Testing six moments of three qubits

X, Y, Z are Pauli matrices. Does any state have these means?
  (a) ⟨X₂⟩ = 0.4, ⟨Z₁⟩ = 1, ⟨Z₂X₃⟩ = 0.4, ⟨X₁Y₂Y₃⟩ = 0.4, ⟨Y₁Z₂Y₃⟩ = 0, ⟨Z₁Z₂X₃⟩ = 0.4
  (b) ⟨X₂⟩ = 0.2, ⟨Z₁⟩ = 0.9, ⟨Z₂X₃⟩ = 0.3, ⟨X₁Y₂Y₃⟩ = −0.2, ⟨Y₁Z₂Y₃⟩ = 0.5, ⟨Z₁Z₂X₃⟩ = 0.5
  (c) ⟨X₂⟩ = −0.6, ⟨Z₁⟩ = −0.4, ⟨Z₂X₃⟩ = 0.2, ⟨X₁Y₂Y₃⟩ = 0.8, ⟨Y₁Z₂Y₃⟩ = −0.8, ⟨Z₁Z₂X₃⟩ = −0.4
  (d) ⟨X₂⟩ = −0.5, ⟨Z₁⟩ = −0.1, ⟨Z₂X₃⟩ = −0.4, ⟨X₁Y₂Y₃⟩ = −0.1, ⟨Y₁Z₂Y₃⟩ = 0.8, ⟨Z₁Z₂X₃⟩ = 0.6

(a) For A = x₁·iY₁Z₂ + x₂·Y₁Y₂ + x₃·Z₂Z₃ + x₄·iY₃ + x₅·iZ₁Y₃ with real x, every state has ⟨A†A⟩ = xᵀMx ≥ 0. Here Mᵢⱼ is the real part of ⟨Oᵢ†Oⱼ⟩, for the operators O in A:
  M₁₁ = 1; M₁₂ = −⟨X₂⟩; M₁₃ = 0; M₁₄ = ⟨Y₁Z₂Y₃⟩; M₁₅ = 0
  M₂₂ = 1; M₂₃ = 0; M₂₄ = 0; M₂₅ = −⟨X₁Y₂Y₃⟩
  M₃₃ = 1; M₃₄ = ⟨Z₂X₃⟩; M₃₅ = ⟨Z₁Z₂X₃⟩
  M₄₄ = 1; M₄₅ = ⟨Z₁⟩
  M₅₅ = 1
With the given numbers, M = [[1, −0.4, 0, 0, 0], [−0.4, 1, 0, 0, −0.4], [0, 0, 1, 0.4, 0.4], [0, 0, 0.4, 1, 1], [0, −0.4, 0.4, 1, 1]]. No principal 2 × 2 minor is negative. Completing squares,
  5xᵀMx = (1/5)(5x₁ − 2x₂)² + (1/105)(21x₂ − 10x₅)² + (1/5)(5x₃ + 2x₄ + 2x₅)² + (21/5)(x₄ + x₅)² − (20/21)x₅².

The squared forms are independent, so a negative coefficient makes xᵀMx negative for some x, and no state has these means. For example, A = Y₁Y₂ − 2iY₃ + 2iZ₁Y₃ demands 9 − 4⟨X₁Y₂Y₃⟩ − 8⟨Z₁⟩ ≥ 0, but 9 − 4·0.4 − 8 = −0.6.

(b) With the given numbers, M = [[1, −0.2, 0, 0.5, 0], [−0.2, 1, 0, 0, 0.2], [0, 0, 1, 0.3, 0.5], [0.5, 0, 0.3, 1, 0.9], [0, 0.2, 0.5, 0.9, 1]]. Completing squares,
  10xᵀMx = (2/5)(−x₁ + 5x₂ + x₅)² + (1/10)(10x₃ + 3x₄ + 5x₅)² + (1/240)(48x₁ + 25x₄ + 2x₅)² + (5/816)(35x₄ + 34x₅)² − (687/680)x₄².

No state has these means: A = iY₁Z₂ − 2iY₃ + 2iZ₁Y₃ demands 9 − 4⟨Y₁Z₂Y₃⟩ − 8⟨Z₁⟩ ≥ 0, but 9 − 4·0.5 − 8·0.9 = −0.2.

(c) With the given numbers, M = [[1, 0.6, 0, −0.8, 0], [0.6, 1, 0, 0, −0.8], [0, 0, 1, 0.2, −0.4], [−0.8, 0, 0.2, 1, −0.4], [0, −0.8, −0.4, −0.4, 1]]. Completing squares,
  5xᵀMx = (1/5)(5x₁ + 3x₂ − 4x₄)² + (1/5)(4x₂ + 3x₄ − 5x₅)² + (1/5)(5x₃ + x₄ − 2x₅)² − (1/5)(x₄ − 7x₅)² + 9x₅².

No state has these means: A = 2iY₁Z₂ − 2Y₁Y₂ − Z₂Z₃ + iY₃ − iZ₁Y₃ demands 11 + 8⟨X₂⟩ + 4⟨Y₁Z₂Y₃⟩ − 4⟨X₁Y₂Y₃⟩ − 2⟨Z₂X₃⟩ + 2⟨Z₁Z₂X₃⟩ − 2⟨Z₁⟩ ≥ 0, but 11 + 8·(−0.6) + 4·(−0.8) − 4·0.8 − 2·0.2 + 2·(−0.4) − 2·(−0.4) = −0.6.

(d) With the given numbers, M = [[1, 0.5, 0, 0.8, 0], [0.5, 1, 0, 0, 0.1], [0, 0, 1, −0.4, 0.6], [0.8, 0, −0.4, 1, −0.1], [0, 0.1, 0.6, −0.1, 1]]. Completing squares,
  10xᵀMx = (2/5)(5x₃ − 2x₄ + 3x₅)² + (1/10)(10x₁ + 5x₂ + 8x₄)² + (1/50)(−20x₂ + 10x₄ + 7x₅)² + (1/13550)(190x₂ + 271x₅)² − (1715/542)x₂².

No state has these means: A = 3iY₁Z₂ − 2Y₁Y₂ − 2Z₂Z₃ − 3iY₃ + iZ₁Y₃ demands 27 + 12⟨X₂⟩ − 18⟨Y₁Z₂Y₃⟩ + 4⟨X₁Y₂Y₃⟩ + 12⟨Z₂X₃⟩ − 4⟨Z₁Z₂X₃⟩ − 6⟨Z₁⟩ ≥ 0, but 27 + 12·(−0.5) − 18·0.8 + 4·(−0.1) + 12·(−0.4) − 4·0.6 − 6·(−0.1) = −0.4.